Eight impenetrable particles of unequal masses

Point particles of masses 2, 1, 1, 6, 1, 1, 1 and 3 keep that order in a hard box of length 1. H = −Σ(1/mᵢ)∂ᵢ², and ψ vanishes at every contact, so this is a billiard in an 8-simplex. Bound its ground energy E, in units of π².

Bounds are rounded outwards (lower ones down, upper ones up). Percentages come from the printed bounds.

Equal masses m are free fermions with E = 204/m, and adding mass lowers E, so 34 ≤ E ≤ 204.

Let s₀, …, s₈ be the gaps. Their product φ is positive, and its local energy Hφ/φ, whose minimum is a lower bound (Barta), is 1/(s₀s₁) + 2/(s₁s₂) + 2/(s₂s₃) + 1/(3s₃s₄) + 2/(s₄s₅) + 2/(s₅s₆) + 2/(s₆s₇) + 2/(3s₇s₈). Apply AM–GM with the weights (7, 6, 8, 2, 8, 6, 7, 5)/49. The resulting monomial is least at s = (7, 13, 14, 10, 10, 14, 13, 12, 5)/98, so π²E ≥ 8×49³/(5⁵·6¹²·7¹⁴·8¹⁶·10²⁰·12¹⁴·13²⁶·14³⁵·15⁵)^(1/49), or E ≥ 86.07.

Dropping the kinetic energy of every (k + 1)-th particle turns it into a wall that may stand anywhere. A block between walls costs e/length², and by Hölder the blocks together cost at least (Σ∛e)³. Unequal blocks are triangles and tetrahedra, certified by finite elements. Their e and all cube roots are rounded down.

k | frozen particles | blocks' masses and e | cost
1 | 1, 3, 5, 7 | (1) 1; (6) 1/6; (1) 1; (3) 1/3 | (1 + 0.550 + 1 + 0.693)³ ≥ 34.10
1 | 2, 4, 6, 8 | (2) 1/2; (1) 1; (1) 1; (1) 1 | (0.793 + 1 + 1 + 1)³ ≥ 54.56
2 | 1, 4, 7 | (1, 1) 5; (1, 1) 5; (3) 1/3 | (1.709 + 1.709 + 0.693)³ ≥ 69.47
2 | 2, 5, 8 | (2) 1/2; (1, 6) 2.475; (1, 1) 5 | (0.793 + 1.352 + 1.709)³ ≥ 57.24
2 | 3, 6 | (2, 1) 3.643; (6, 1) 2.475; (1, 3) 3.111 | (1.538 + 1.352 + 1.459)³ ≥ 82.25
3 | 1, 5 | (1, 1, 6) 8.718; (1, 1, 3) 10.12 | (2.058 + 2.163)³ ≥ 75.20
3 | 2, 6 | (2) 1/2; (1, 6, 1) 9.806; (1, 3) 3.111 | (0.793 + 2.140 + 1.459)³ ≥ 84.72
3 | 3, 7 | (2, 1) 3.643; (6, 1, 1) 8.718; (3) 1/3 | (1.538 + 2.058 + 0.693)³ ≥ 78.89
3 | 4, 8 | (2, 1, 1) 11.25; (1, 1, 1) 14 | (2.240 + 2.410)³ ≥ 100.5

Each particle moves in k of its k + 1 rows, so E ≥ 34.10 + 54.56 ≥ 88.66, E ≥ (69.47 + 57.24 + 82.25)/2 ≥ 104.4 and E ≥ (75.20 + 84.72 + 78.89 + 100.5)/3 ≥ 113.1. From above, try Πsᵃ, with a power a for each gap.

gap | adjacent Σ1/m | a | Σ(1/m)/(2a − 1) | mean s
s₀ | 1/2 | 1 | 1/2 | 3/35.5 = 0.085
s₁ | 1/2 + 1 = 3/2 | 3/2 | 3/4 | 4/35.5 = 0.113
s₂ | 1 + 1 = 2 | 7/4 | 4/5 | 4.5/35.5 = 0.127
s₃ | 1 + 1/6 = 7/6 | 3/2 | 7/12 | 4/35.5 = 0.113
s₄ | 1/6 + 1 = 7/6 | 3/2 | 7/12 | 4/35.5 = 0.113
s₅ | 1 + 1 = 2 | 7/4 | 4/5 | 4.5/35.5 = 0.127
s₆ | 1 + 1 = 2 | 7/4 | 4/5 | 4.5/35.5 = 0.127
s₇ | 1 + 1/3 = 4/3 | 3/2 | 2/3 | 4/35.5 = 0.113
s₈ | 1/3 | 1 | 1/3 | 3/35.5 = 0.085

With Σ(2a + 1) = 35.5 and the fourth column's sum, Dirichlet's integral gives π²E ≤ 34.5×33.5×(349/60)/4. A polynomial factor improves on it:

degree | terms | E ≤ | excess over 113.1 | time
0 | 1 | 170.3 | 51% | 4 ms
1 | 9 | 168.9 | 49% | 4 ms
2 | 45 | 156.0 | 38% | 7 ms
3 | 165 | 152.6 | 35% | 30 ms

So 113.1 ≤ E ≤ 152.6, where the lower bound is that of k = 3. The last trial state has the mean gaps (0.083, 0.118, 0.131, 0.109, 0.109, 0.131, 0.131, 0.114, 0.074).